The vorticity at which a superconducting disc nucleates in a uniform field

The linearized Ginzburg–Landau operator H = (−i∇ − A)² acts on the continuum disc r < 1, with ∂ψ/∂r = 0 at r = 1. The field is B = 8, plus a line of 0.5 flux quanta at the centre, where ψ vanishes, so A_φ = 0.5/r + 4r. Which angular factor e^(imφ) has the lowest level E, and what is E?

Bounds, including those on the potential, are rounded outwards (lower ones down, upper ones up). Gaps come from the printed numbers.

The enclosed flux is Φ = 0.5 + 4r² quanta, and sector m has the potential (m − Φ)²/r². Since 0.5 ≤ Φ ≤ 4.5, any m < 0 or m > 5 has a higher potential everywhere than the nearer of those two, and can't be lowest. Put x = r² and write the radial function as r^|m − 0.5| f(x). For f > 0 obeying the boundary conditions, a sector's lowest level lies within the range of Hf/f (Barta). When its numerator and denominator are expanded in x^j(1 − x)^(n − j), with n the larger degree, Hf/f is a weighted mean of the ratios of their coefficients. Numerical solutions suggest separating the sectors at 4.

The potential alone exceeds 7.9 for m = 0.

m = 2: Hf = −4x f″ − 10f′ − (12 − 16x)f, with f′(1) = −(3/4)f(1).
  f = 181 − 287x + 264x² − 158x³ + 69x⁴ − 20x⁵ + 3x⁶, f′ = −287 + 528x − 474x² + 276x³ − 100x⁴ + 18x⁵,
  Hf/f = (698 − 1052x + 772x² + 48x³ − 756x⁴ + 804x⁵ − 356x⁶ + 48x⁷)/(181 − 287x + 264x² − 158x³ + 69x⁴ − 20x⁵ + 3x⁶).
The ratios are 698/181 ≈ 3.856, 3834/980 ≈ 3.912, 9118/2343 ≈ 3.892, 12558/3192 ≈ 3.934, 10546/2672 ≈ 3.947, 5422/1375 ≈ 3.943, 1610/403 ≈ 3.995, 206/52 ≈ 3.962, all below 4.

m = 1: Hf = −4x f″ − 6f′ − (4 − 16x)f, with f′(1) = −(1/4)f(1).
  f = 12 − 19x + 16x² − 6x³ + x⁴, f′ = −19 + 32x − 18x² + 4x³,
  Hf/f = (66 − 52x − 116x² + 208x³ − 100x⁴ + 16x⁵)/(12 − 19x + 16x² − 6x³ + x⁴).
The ratios are 66/12 ≈ 5.50, 278/41 ≈ 6.78, 336/60 ≈ 5.60, 208/48 ≈ 4.33, 90/21 ≈ 4.29, 22/4 ≈ 5.50, all above 4.

m = 3: Hf = −4x f″ − 14f′ − (20 − 16x)f, with f′(1) = −(5/4)f(1).
  f = 185 − 318x + 294x² − 180x³ + 78x⁴ − 22x⁵ + 3x⁶, f′ = −318 + 588x − 540x² + 312x³ − 110x⁴ + 18x⁵,
  Hf/f = (752 − 1264x + 912x² + 192x³ − 1140x⁴ + 1076x⁵ − 412x⁶ + 48x⁷)/(185 − 318x + 294x² − 180x³ + 78x⁴ − 22x⁵ + 3x⁶).
The ratios are 752/185 ≈ 4.06, 4000/977 ≈ 4.09, 9120/2271 ≈ 4.02, 12112/2995 ≈ 4.04, 9788/2413 ≈ 4.06, 4760/1187 ≈ 4.01, 1328/330 ≈ 4.02, 164/40 ≈ 4.10, all above 4.

m = 4: Hf = −4x f″ − 18f′ − (28 − 16x)f, with f′(1) = −(7/4)f(1).
  f = 25 − 45x + 37x² − 16x³ + 3x⁴, f′ = −45 + 74x − 48x² + 12x³,
  Hf/f = (110 + 32x − 508x² + 680x³ − 340x⁴ + 48x⁵)/(25 − 45x + 37x² − 16x³ + 3x⁴).
The ratios are 110/25 ≈ 4.40, 582/80 ≈ 7.28, 720/107 ≈ 6.73, 448/75 ≈ 5.97, 174/27 ≈ 6.44, 22/4 ≈ 5.50, all above 4.

m = 5: Hf = −4x f″ − 22f′ − (36 − 16x)f, with f′(1) = −(9/4)f(1).
  f = 31 − 57x + 45x² − 18x³ + 3x⁴, f′ = −57 + 90x − 54x² + 12x³,
  Hf/f = (138 + 208x − 912x² + 960x³ − 396x⁴ + 48x⁵)/(31 − 57x + 45x² − 18x³ + 3x⁴).
The ratios are 138/31 ≈ 4.45, 898/98 ≈ 9.16, 1300/127 ≈ 10.24, 852/85 ≈ 10.02, 310/29 ≈ 10.69, 46/4 ≈ 11.50, all above 4.

So the ground state has m = 2. Polynomials fitted to flatten Hf/f about the numerical energies, checked exactly, for it and for m = 3, which lies about 0.111 higher:
degree | E ≥ | E ≤ | m = 3 level ≥ | ≤ | E's gap/splitting | seconds
3 | 3.0 | 4.7 | 2.7 | 5.1 | 15 | 0.008
4 | 3.81 | 4.05 | 3.87 | 4.21 | 2.2 | 0.008
6 | 3.9358 | 3.9382 | 4.0461 | 4.0495 | 0.022 | 0.01
8 | 3.937014 | 3.937027 | 4.047808 | 4.047826 | 1.2e-4 | 0.02
11 | 3.9370205461 | 3.9370205481 | 4.0478173631 | 4.0478173658 | 1.8e-8 | 0.03

The candidate sectors' lowest levels are about 13.491 (m = 0), 5.491 (m = 1), 3.937 (m = 2), 4.048 (m = 3), 6.159 (m = 4) and 10.371 (m = 5). The commutator bound H ≥ B would claim 8, which is false here: it omits a boundary term.

The lowest sector as B is scaled, with the flux line fixed:
factor | m | lower | upper
0.3 | 1 | 0.9677 | 0.9678
0.55 | 1 | 1.8218 | 1.8219
0.85 | 2 | 3.0930 | 3.0931
1 | 2 | 3.9370 | 3.9371
1.1 | 3 | 4.2530 | 4.2531